Tangent bounds for a 3D quantum dot with 9 electrons (8 up, 1 down) at coupling 1/2

In the 3D continuum and in oscillator units, 9 electrons (8 up, 1 down) have H = Σ (pᵢ² + rᵢ²)/2 + Σ 1/(2rᵢⱼ), with 36 pairs. Bound the lowest energy E.

Final and intermediate bounds are rounded outwards (lower ones down, upper ones up), with their coefficients rounded in the safe direction. Gaps come from the printed bounds.

1. No repulsion. The shells hold 1, 3, 4 up and 1 down, with eleven quanta in all, so E ≥ 11 + 27/2 = 24.5.

2. One tangent. 1/r is convex in r², so 1/r ≥ 3/(2d) − r²/(2d³) for any d > 0, which leaves a solvable oscillator. The sum of rᵢⱼ² is the particle number times the sum of squared distances from the centre of mass, so only the relative modes soften, to a frequency Ω. Here Ω² = 1 − 4.5/d³ and the constant is 27/d. Filling shells, the relative modes give at least 23Ω. At and near the optimized d:
d = 2.3: Ω = √(1 − 4.5/2.3³) ≥ 0.7938 and E ≥ 3/2 + 23·0.7938 + 27/2.3 ≥ 31.496
d = 2.6: Ω = √(1 − 4.5/2.6³) ≥ 0.8625 and E ≥ 3/2 + 23·0.8625 + 27/2.6 ≥ 31.722
d = 3.2: Ω = √(1 − 4.5/3.2³) ≥ 0.9288 and E ≥ 3/2 + 23·0.9288 + 27/3.2 ≥ 31.299

3. A tangent for each kind of pair. Take d = 2.3 for the eight ↑↓ pairs and 2.7 for the 28 ↑↑ pairs.
The ↑ and ↓ clouds oscillate against each other at √(1 − 4.5/2.3³) ≥ 0.7938.
Within ↑ there are at least 43/2 quanta with zero-point motion, at √(1 − 4/2.7³ − 0.5/2.3³) ≥ 0.8693.
E ≥ 3/2 + (3/2)·0.7938 + (43/2)·0.8693 + 6/2.3 + 21/2.7 ≥ 31.767.

4. Onsager's smearing. Smear each electron over a ball of radius 0.48R, which can only lower the repulsion, and add an opposite ball of charge 9 and radius R at their centre of mass. The field's energy is positive, a ball's own is 0.6Q²/radius, and the big one's potential at a distance s is at least 9(3R² − s²)/(2R³). So Σ 1/rᵢⱼ ≥ C/R − Σ rᵢⱼ²/(2R³), with C = 1.5·9² − 0.3·9²·0.48² − 0.6·9² − 0.6·9/0.48 ≥ 56.05, where step 2 had 54.
R = 2.55: Ω = √(1 − 4.5/2.55³) ≥ 0.8535 and E ≥ 3/2 + 23·0.8535 + 28.025/2.55 ≥ 32.120

5. A determinant. Fill the unit oscillator's orbitals, labelled by Cartesian quanta: (0,0,0) (1,0,0) (0,1,0) (0,0,1) (2,0,0) (1,1,0) (1,0,1) (0,1,1) for spin up; (0,0,0) for spin down. The pair distribution follows from the form factors ⟨a|e^(ik·r)|b⟩, quoted without e^(−x/2), where x = k²/2. Each mode contributes the Laguerre polynomial Lₙ(y) on the diagonal, and the squared modulus (m!/n!)y^(n−m)[Lₘ^(n−m)(y)]² between m < n quanta, with y half the square of that component of k.
Averaged over directions, the square of the diagonal form factors' sum is 81 − 66x + 19.2x² − 247x³/105 + 139x⁴/1260.
Exchange removes the sum of all squared moduli, 8 + 47x²/15 − 13x³/35 + 139x⁴/1260 (spin up) and 1 (spin down).
Halving the rest, Σ⟨e^(ik·rᵢⱼ)⟩ = (36 − 33x + 241x²/30 − 104x³/105)e^(−x). By Fourier transformation, xʲe^(−x) adds to ⟨rˢ⟩ the Gaussian's value times (−s/2)(1 − s/2)…(j − 1 − s/2).
In Σ⟨1/rᵢⱼ⟩ the powers of x count as 1, 1/2, 3/4, 15/8 times √(2/π), which gives (36 − 33/2 + 6.025 − 13/7)·√(2/π) ≤ 18.885.
No particle can lose a quantum, so the centre of mass is in its ground state, and the relative motion has the oscillator energy 11 + 12 = 23, half of it kinetic.

6. The upper bound. Stretching only the relative coordinates by t gives ⟨H⟩ ≤ 3/2 + 23/(2t²) + 23t²/2 + 9.4425/t. At t = 1.1, E ≤ 33.504.

Result: 32.120 ≤ E ≤ 33.504. Relative to the trial energy's rise above step 1, 9.004, the gaps are 19.8% (one tangent), 19.3% (tangents by spin) and 15.4% (Onsager). The trial state's pairs have an rms distance of 1.1·√(9·23/36) ≈ 2.64 and a mean 1/r of 0.477, where step 2's tangent at d = 2.6 credits them with 0.379.

The smearing and the same determinant at other couplings, with gaps relative to the upper bound's rise above 49/2:
Coupling 0.1: 26.0741 ≤ 3/2 + 23·√(1 − 0.9/2.4³) + 5.605/2.4 ≤ E ≤ 3/2 + (23/2)(1.02² + 1/1.02²) + 1.8885/1.02 ≤ 26.3696, a gap of 15.8%
Coupling 0.3: 29.144 ≤ 3/2 + 23·√(1 − 2.7/2.5³) + 16.815/2.5 ≤ E ≤ 3/2 + (23/2)(1.06² + 1/1.06²) + 5.6655/1.06 ≤ 30.002, a gap of 15.6%
Coupling 0.75: 35.724 ≤ 3/2 + 23·√(1 − 6.75/2.64³) + 42.0375/2.64 ≤ E ≤ 3/2 + (23/2)(1.14² + 1/1.14²) + 14.16375/1.14 ≤ 37.719, a gap of 15.1%
Coupling 1.25: 42.581 ≤ 3/2 + 23·√(1 − 11.25/2.8³) + 70.0625/2.8 ≤ E ≤ 3/2 + (23/2)(1.23² + 1/1.23²) + 23.60625/1.23 ≤ 45.692, a gap of 14.7%
Coupling 2.5: 58.164 ≤ 3/2 + 23·√(1 − 22.5/3.2³) + 140.125/3.2 ≤ E ≤ 3/2 + (23/2)(1.4² + 1/1.4²) + 47.2125/1.4 ≤ 63.631, a gap of 14.0%

Second case. 9 electrons (8 up, 1 down) have H = Σ (pᵢ² + rᵢ²)/2 + Σ 4/rᵢⱼ, with 36 pairs.

1. No repulsion. As in the last case.

2. One tangent. Here Ω² = 1 − 36/d³ and the constant is 216/d. Filling shells, the relative modes give at least 23Ω. At and near the optimized d:
d = 3.56: Ω = √(1 − 36/3.56³) ≥ 0.4495 and E ≥ 3/2 + 23·0.4495 + 216/3.56 ≥ 72.51
d = 4.5: Ω = √(1 − 36/4.5³) ≥ 0.7777 and E ≥ 3/2 + 23·0.7777 + 216/4.5 ≥ 67.38

3. A tangent for each kind of pair. Take d = 3.4 for the eight ↑↓ pairs and 3.6 for the 28 ↑↑ pairs.
The ↑ and ↓ clouds oscillate against each other at √(1 − 36/3.4³) ≥ 0.2899.
Within ↑ there are at least 43/2 quanta with zero-point motion, at √(1 − 32/3.6³ − 4/3.4³) ≥ 0.4608.
E ≥ 3/2 + (3/2)·0.2899 + (43/2)·0.4608 + 48/3.4 + 168/3.6 ≥ 72.62.

4. Onsager's smearing. Smear each electron over a ball of radius 0.48R, which can only lower the repulsion, and add an opposite ball of charge 9 and radius R at their centre of mass. The field's energy is positive, a ball's own is 0.6Q²/radius, and the big one's potential at a distance s is at least 9(3R² − s²)/(2R³). So Σ 1/rᵢⱼ ≥ C/R − Σ rᵢⱼ²/(2R³), with C = 1.5·9² − 0.3·9²·0.48² − 0.6·9² − 0.6·9/0.48 ≥ 56.05, where step 2 had 54.
R = 3.55: Ω = √(1 − 36/3.55³) ≥ 0.4419 and E ≥ 3/2 + 23·0.4419 + 224.2/3.55 ≥ 74.81

5. A determinant. As in the last case.

6. The upper bound. Stretching only the relative coordinates by t gives ⟨H⟩ ≤ 3/2 + 23/(2t²) + 23t²/2 + 75.54/t. At t = 1.58, E ≤ 82.63.

Result: 74.81 ≤ E ≤ 82.63. Relative to the trial energy's rise above step 1, 58.13, the gaps are 17.4% (one tangent), 17.2% (tangents by spin) and 13.5% (Onsager). The trial state's pairs have an rms distance of 1.58·√(9·23/36) ≈ 3.79 and a mean 1/r of 0.332, where step 2's tangent at d = 3.56 credits them with 0.262.

The smearing and the same determinant at other couplings, with gaps relative to the upper bound's rise above 49/2:
Coupling 0.8: 36.430 ≤ 3/2 + 23·√(1 − 7.2/2.66³) + 44.84/2.66 ≤ E ≤ 3/2 + (23/2)(1.15² + 1/1.15²) + 15.108/1.15 ≤ 38.542, a gap of 15.0%
Coupling 2.4: 56.988 ≤ 3/2 + 23·√(1 − 21.6/3.15³) + 134.52/3.15 ≤ E ≤ 3/2 + (23/2)(1.4² + 1/1.4²) + 45.324/1.4 ≤ 62.282, a gap of 14.0%
Coupling 6: 94.73 ≤ 3/2 + 23·√(1 − 54/3.95³) + 336.3/3.95 ≤ E ≤ 3/2 + (23/2)(1.76² + 1/1.76²) + 113.31/1.76 ≤ 105.22, a gap of 13.0%
Coupling 10: 129.66 ≤ 3/2 + 23·√(1 − 90/4.6³) + 560.5/4.6 ≤ E ≤ 3/2 + (23/2)(2.06² + 1/2.06²) + 188.85/2.06 ≤ 144.69, a gap of 12.5%
Coupling 20: 202.01 ≤ 3/2 + 23·√(1 − 180/5.7³) + 1121/5.7 ≤ E ≤ 3/2 + (23/2)(2.6² + 1/2.6²) + 377.7/2.6 ≤ 226.22, a gap of 12.0%